Conditions for an energy difference from 2-RDM bounds: 5 electrons in 6 orbitals of AlSi at 3.75 Å

AlSi, with its nuclei 3.75 Å apart along z. We keep 5 electrons in 6 localized ROHF/cc-pVDZ orbitals of the doublet, and freeze the other 22. Filled in the mean field: 1 = s(Al), 2 = πx(Al–Si). Half filled: 3 = py(Si). Empty: 4 = πx*(Al–Si), 5 = pz(Al), 6 = pz(Si).

H = Σ h_pq E_pq + ½ Σ (pq|rs)(E_pq E_rs − δ_qr E_ps), where E_pq = a_p†a_q + b_p†b_q, and a and b annihilate up and down electrons. Our bounds are for this finite model, defined by these rounded integrals, with h_pq = h_qp, (pq|rs) = (qp|rs) = (rs|pq) and all others zero. All energies are in millihartree.
h11 = −1299, h22 = −1006, h33 = −1005, h44 = −1016, h55 = −1060, h66 = −1032, h15 = −66, h16 = −1, h24 = −9, h56 = 38
(11|11) = 357, (11|22) = 190, (11|33) = 137, (11|44) = 254, (11|55) = 321, (11|66) = 146, (22|22) = 234, (22|33) = 242, (22|44) = 218, (22|55) = 186, (22|66) = 253, (33|33) = 347, (33|44) = 199, (33|55) = 146, (33|66) = 323, (44|44) = 241, (44|55) = 233, (44|66) = 209, (55|55) = 318, (55|66) = 157, (66|66) = 381
(12|12) = 20, (13|13) = 1, (14|14) = 45, (15|15) = 70, (16|16) = 3, (23|23) = 12, (24|24) = 84, (25|25) = 7, (26|26) = 13, (34|34) = 7, (35|35) = 1, (36|36) = 20, (45|45) = 12, (46|46) = 8, (56|56) = 2
(11|16) = 18, (11|24) = 79, (11|56) = 3, (22|15) = 22, (22|16) = −3, (22|24) = −39, (22|56) = 1, (33|15) = 26, (33|16) = −12, (33|24) = −84, (33|56) = 2, (44|15) = 9, (44|16) = 6, (44|24) = 12, (44|56) = 3, (55|15) = 3, (55|16) = 12, (55|24) = 59, (55|56) = 2, (66|15) = 31, (66|16) = −15, (66|24) = −88, (66|56) = 2
(12|14) = 29, (12|25) = 4, (12|26) = −1, (12|45) = 2, (12|46) = 4, (13|35) = 1, (13|36) = −2, (14|25) = 3, (14|26) = 1, (14|46) = 5, (15|16) = −1, (15|24) = −9, (15|56) = 1, (16|24) = 12, (16|56) = 1, (23|34) = −9, (25|26) = −1, (25|45) = 8, (25|46) = 1, (26|45) = −1, (26|46) = −9, (45|46) = 1

Let Δ be the energy of the lowest quartet with 5 electrons less that of the lowest doublet with 5, which is a spin gap within these orbitals. The difference of two lower bounds only estimates Δ. A rigorous window takes each lower bound against the other state's upper bound, so its width is the sum of the two gaps. Which conditions narrow it? The variational 2-RDM (two-electron reduced density matrix) lower bound, or bootstrap, is a semidefinite program. Its unknowns are the one- and two-body moments (expectation values), and it minimizes ⟨H⟩ under conditions that the true state meets. The moments that it finds, the minimizer, need not be those of any state. They can be taken real, and averaged over spin rotations and the changes of orbitals' signs that leave H unchanged. For an open shell, averaging over rotations makes the program smaller but the bound weaker. We start with the sum rules ⟨N⟩ = 5, ⟨E_pq N⟩ = 5⟨E_pq⟩ and ⟨S²⟩ = ¾ for the doublet, or ⟨N⟩ = 5, ⟨E_pq N⟩ = 5⟨E_pq⟩ and ⟨S²⟩ = 15/4 for the quartet, and with ⟨O†O⟩ ≥ 0 for every O that removes two electrons (the P condition), adds two (Q) or moves one (G). At each step we try further conditions, going on to larger ones, up to a limit, if none gains much. We shortlist them by their results, and from that list keep for both states the cheapest that narrows the window at least nine tenths as much as the best. Where a cost differs between the states we give the larger.

For orbital 1, say, n1 = E11, m1 = 2 − n1, q1 = n1 − 1, S1 is its spin, and z1, s1 and d1 project on zero, single and double occupation. Numbers are computed in floating point unless they are called proved. Proved bounds are rounded outwards. Unproved energies and gains can be off by 1 in their last digit, as we round them so that they add up. Working uses the printed numbers, an expectation value given without working uses the unrounded moments, and a 0 may be a small number rounded.

The upper bounds come from trial states. Their main configurations are given as the number of electrons in each orbital, with their weights rounded down.
With 5 electrons, the lowest doublet eigenvector is at −3644.500, with 201011 77.2%, 201002 11.7%, 201020 3.9%, 221000 3.6%, 001211 0.71%, 011111 0.68%.
With 5 electrons, the lowest quartet eigenvector is at −3657.574, with 211010 43.5%, 211001 43.5%, 201110 9.7%, 011021 0.66%, 011210 0.66%, 201101 0.58%.
They put Δ at −13.074.

Step 1. P, Q and G leave gaps of 20.771 and 12.896. So the difference of the two lower bounds has an error of +7.875, and the window on Δ has width 33.667.

We look at the doublet. We show a few of the moments, rounded, in units of 10⁻³. We mostly pick ones that differ a lot from the trial state's, or that a test below depends on.
moment | meaning | trial state | minimizer
n2 | electrons in πx(Al–Si) | 92 | 807
q3 | excess electrons in py(Si) | 0 | −336
s3 | py(Si) singly occupied | 1000 | 658
z1 | s(Al) empty | 21 | 56
S1·S5 | spin correlation of s(Al) and pz(Al) | 0 | 17
E42 | an electron from πx(Al–Si) to πx*(Al–Si) | 19 | −119
E51² | a pair from s(Al) to pz(Al) | −35 | −211
Against the trial state, the minimizer changes the terms of H that move no electrons by +44.14. Among the others, it saves most on moving an electron from πx(Al–Si) to πx*(Al–Si) (−53.48).

To find the numbered tests, we scan thousands of simple inequalities at the minimizer, and pick a few that it breaks, favouring short ones with a large estimated gain.

(1) W = S1·S6 − 3 S1·S5 vanishes unless s(Al) has an unpaired electron. If only orbital 6 has one too, W ≥ −¾, and if only 5 has, W ≥ −¾. If both have, W is −½ in the quartet and ½ ± ½√13 in the doublets. So, rounding down, W ≥ −(11/8) s1.
⟨(11/8) s1 + S1·S6 − 3 S1·S5⟩ = (11/8)(9) + (−31) − 3(17) ≈ −70, which is impossible. The trial state gives 2.5.

(2) The spin of pz(Al) can couple to s(Al) only while that holds one electron, and S1·S5 is −¾ in a singlet and ¼ in a triplet. So S1·S5 ≤ ¼ s1.
⟨¼ s1 − S1·S5⟩ = ¼(9) − 17 = −14.75, which is impossible. The trial state gives 0.7.

We look at the quartet.
moment | meaning | trial state | minimizer
q6 | excess electrons in pz(Si) | −545 | −397
z1 | s(Al) empty | 21 | 52
S1·S5 | spin correlation of s(Al) and pz(Al) | 0 | 15
S5·S6 | spin correlation of pz(Al) and pz(Si) | 0 | −63
E51² | a pair from s(Al) to pz(Al) | −111 | −231
Against the trial state, the minimizer changes the terms of H that move no electrons by +3.74. Among the others, it saves most on moving a pair from s(Al) to pz(Al) (−8.41), then a pair from s(Al) to πx*(Al–Si) (−3.37).

(3) An odd number of electrons in pz(Al) leaves a net spin. With Y = q5 and T = 2 S1 − S5, Y + 2Tz is odd, so its square is at least 1, and averaging over rotations gives 3Y² + 4T² ≥ 3.
⟨Y²⟩ = ⟨1 − s5⟩ = 1000 − 457 = 543
⟨T²⟩ = ⟨3 s1 + ¾ s5 − 4 S1·S5⟩ = 3(7) + ¾(457) − 4(15) ≈ 304
⟨3Y² + 4T² − 3⟩ = 3(543) + 4(304) − 3000 = −155, which is impossible. The trial state gives 54. Mixing in 155/209 ≈ 74% of the trial state would repair it, so alone it can close at most that much of the gap.

Erdahl's T1 condition is ⟨O†O + OO†⟩ ≥ 0 for any sum O of products of three annihilators. The three-body terms cancel. T2 is like T1, but for products of a creator followed by two annihilators. Three sets in braces give the orbitals for each of O's three factors. Doublet or quartet limits O to that spin. We can ask that a few orbitals have a positive reduced density matrix, with only the electron numbers and spins that the other orbitals can complete. Its higher moments are new unknowns, shared with any other condition on those orbitals.
A condition's cost is its number of Lagrange multipliers: one for an equation or inequality, and r(r + 1)/2 for each spin block with r rows, which makes 2034 for P, Q and G. Its gain is the rise in the bound when we add it and solve again.
condition | cost | doublet's gain | quartet's gain | error | width
(3) alone | 1 | 0.519 | 0.775 | +8.131 | 32.373
(2) for every choice of orbitals | 30 | 1.229 | 2.231 | +8.877 | 30.207
(3) for every choice of orbitals | 30 | 0.519 | 0.933 | +8.289 | 32.215
doublet T1 on {1}{1,4,5}{2,4,5} | 66 | 4.617 | 5.336 | +8.594 | 23.714
density matrix of {1,5,6} | 104 | 4.262 | 4.026 | +7.639 | 25.379
(1) for every choice of orbitals | 120 | 1.839 | 1.172 | +7.208 | 30.656
T2 on {1,2}†{1}{1,2,4,5,6} | 207 | 2.860 | 2.759 | +7.774 | 28.048
density matrices of {1,2,5}, {1,4,5} and {1,5,6} | 312 | 4.991 | 4.577 | +7.461 | 24.099
doublet T1 on {1,4}{1,2,5}{2,4,5,6} | 435 | 10.151 | 7.647 | +5.371 | 15.869
T1 on {1,4}{1,2,5}{2,4,5,6} | 480 | 10.803 | 8.153 | +5.225 | 14.711
We keep doublet T1 on {1,4}{1,2,5}{2,4,5,6}, and the gaps become 10.620 and 5.249.

Step 2. The doublet has the larger gap. The unit is now 10⁻⁴.
moment | meaning | trial state | minimizer
n2 | electrons in πx(Al–Si) | 916 | 7237
q5 | excess electrons in pz(Al) | −1253 | −3234
s3 | py(Si) singly occupied | 10000 | 5888
S1·S6 | spin correlation of s(Al) and pz(Si) | −1 | −279
E42 | an electron from πx(Al–Si) to πx*(Al–Si) | 187 | −1166

The negative eigenvalues of the whole T1 matrix, over spin orbitals, add up to −4010 in those units, with most weight on products of the orbitals 566 (15%), 156 (14%), 124 (11%) and 146 (9%). Those of T2 add up to −16236, led by 3†14 (6%), 5†56 (5%), 4†35 (5%) and 4†34 (4%).

(4) An odd number of electrons in s(Al), pz(Al) and pz(Si) leaves a net spin. With Y = m1 − q5 − q6 − 1 and T = S1 + S5 + S6, Y + 2Tz is odd, so 3Y² + 4T² ≥ 3.
⟨Y²⟩ = ⟨3 − m1 + 2 q5 + 2 q6 + 2 z1 − s5 − s6 − 2 m1q5 − 2 m1q6 + 2 q5q6⟩ = 30000 − 759 + 2(−3234) + 2(−1135) + 2(284) − 6081 − 7846 − 2(126) − 2(75) + 2(−1011) = 4720
⟨T²⟩ = ⟨¾ s1 + ¾ s5 + ¾ s6 + 2 S1·S5 + 2 S1·S6 + 2 S5·S6⟩ = ¾(191) + ¾(6081) + ¾(7846) + 2(−25) + 2(−279) + 2(−3397) = 3186.5
⟨3Y² + 4T² − 3⟩ = 3(4720) + 4(3186.5) − 30000 = −3094, which is impossible. The trial state gives 3877.

(5) The spin of s(Al) can't pair fully with πx(Al–Si) and pz(Si) at once. They have spin j ≤ 1, and its product with a spin ½ is at least −(j + 1)/2. So S1·(S2 + S6) ≥ −s1.
⟨s1 + S1·S2 + S1·S6⟩ = 191 + (−111) + (−279) = −199, which is impossible. The trial state gives 7.

T2′ extends T2 by letting each of its two squares add its own single annihilators, on any of the same orbitals, to O. Braces limit O to some orbitals.
To search for good orbitals for a type of condition, we estimate the gains of many choices for one state, solve with up to three of the most promising, and list the best for that state. Other candidates may just take the orbitals of a numbered test. In all we solve with 27 conditions, and list 11. From a long list like this one we also drop some at random, but never the best of all for that state.
condition | cost | doublet's gain | quartet's gain | error | width
(5) alone | 1 | 0.166 | 0.000 | +5.205 | 15.703
density matrix of {1,5,6} | 104 | 1.106 | 1.449 | +5.714 | 13.314
doublet T1 on {2,6}{1,2,5}{1,5,6} | 171 | 0.366 | 0.082 | +5.087 | 15.421
density matrices of {1,3,5}, {1,3,6} and {3,5,6} | 312 | 0.301 | 1.251 | +6.321 | 14.317
T1 on {1,2,4,5,6} | 875 | 1.409 | 1.215 | +5.177 | 13.245
doublet T1 | 2485 | 1.092 | 1.285 | +5.564 | 13.492
all of T1 | 2695 | 1.696 | 1.652 | +5.327 | 12.521
quartet T2 on {1,2,4,5,6}†{1,3,4,5,6}{2,3,4,5,6} | 2850 | 2.142 | 0.249 | +3.478 | 13.478
T2′ on {1,2,5,6} | 2928 | 0.759 | 0.518 | +5.130 | 14.592
quartet T2 | 4095 | 3.924 | 0.265 | +1.712 | 11.680
T2 on {1,2,3,4,5,6}†{3,6}{2,4,5,6} | 4998 | 1.204 | 1.035 | +5.202 | 13.630
We keep quartet T2, and the gaps become 6.696 and 4.984.

Step 3. The doublet has the larger gap.
moment | meaning | trial state | minimizer
n2 | electrons in πx(Al–Si) | 916 | 6721
s3 | py(Si) singly occupied | 10000 | 5800
m1n2 | holes in s(Al) times electrons in πx(Al–Si) | 258 | 899
m1n4 | holes in s(Al) times electrons in πx*(Al–Si) | 540 | 689
E42 | an electron from πx(Al–Si) to πx*(Al–Si) | 187 | −1290

(6) An odd number of electrons in s(Al), πx(Al–Si) and πx*(Al–Si) leaves a net spin. With Y = m1 − n2 − n4 + 1 and T = S1 + S2 + S4, Y + 2Tz is odd, so 3Y² + 4T² ≥ 3.
⟨Y²⟩ = ⟨1 + 3 m1 − n2 − n4 + 2 z1 + 2 d2 + 2 d4 − 2 m1n2 − 2 m1n4 + 2 n2n4⟩ = 10000 + 3(753) − 6721 − 1751 + 2(262) + 2(1004) + 2(320) − 2(899) − 2(689) + 2(164) = 4111
⟨T²⟩ = ⟨¾ s1 + ¾ s2 + ¾ s4 + 2 S1·S2 + 2 S1·S4 + 2 S2·S4⟩ = ¾(229) + ¾(4713) + ¾(1111) + 2(−93) + 2(−11) + 2(−119) ≈ 4094
⟨3Y² + 4T² − 3⟩ = 3(4111) + 4(4094) − 30000 = −1291, which is impossible. The trial state gives 748.

condition | cost | doublet's gain | quartet's gain | error | width
density matrix of {1,2,4} | 104 | 0.095 | 0.115 | +1.732 | 11.470
density matrices of {1,2,5,6} and {2,4,5,6} | 1692 | 2.189 | 2.844 | +2.367 | 6.647
doublet T1 | 2485 | 0.866 | 1.078 | +1.924 | 9.736
all of T1 | 2695 | 0.966 | 1.387 | +2.133 | 9.327
We keep the density matrices of {1,2,5,6} and {2,4,5,6}, and the gaps become 4.507 and 2.140. The window is narrower, but the two errors cancel less well than before.

In one more step we find no promising test that differs much from the earlier ones. We solve with 7 conditions, but the one that we would keep narrows the window by only 5%. We stop without it.

For comparison, P, Q and G would leave 8.924 and 3.597 with all of T1 at a cost of 2695, or 4.957 and 2.531 with all of T2′ at a cost of 30201.

For the member of the multiplet with Sz = S, which S₊ annihilates, instead of the average over rotations, P, Q and G alone would cost 5772 and leave an energy gap of 13.398 for the doublet and 0.600 for the quartet.

For the conditions that we kept, the Lagrange multipliers write H as a constant plus terms with nonnegative expectation values (a sum-of-squares certificate, too long to print). Rounding them and the trial states, checking in exact arithmetic and rounding the result outwards proves −3649.007 ≤ E(doublet) ≤ −3644.499 and −3659.714 ≤ E(quartet) ≤ −3657.573.
So −15.215 ≤ Δ ≤ −8.566.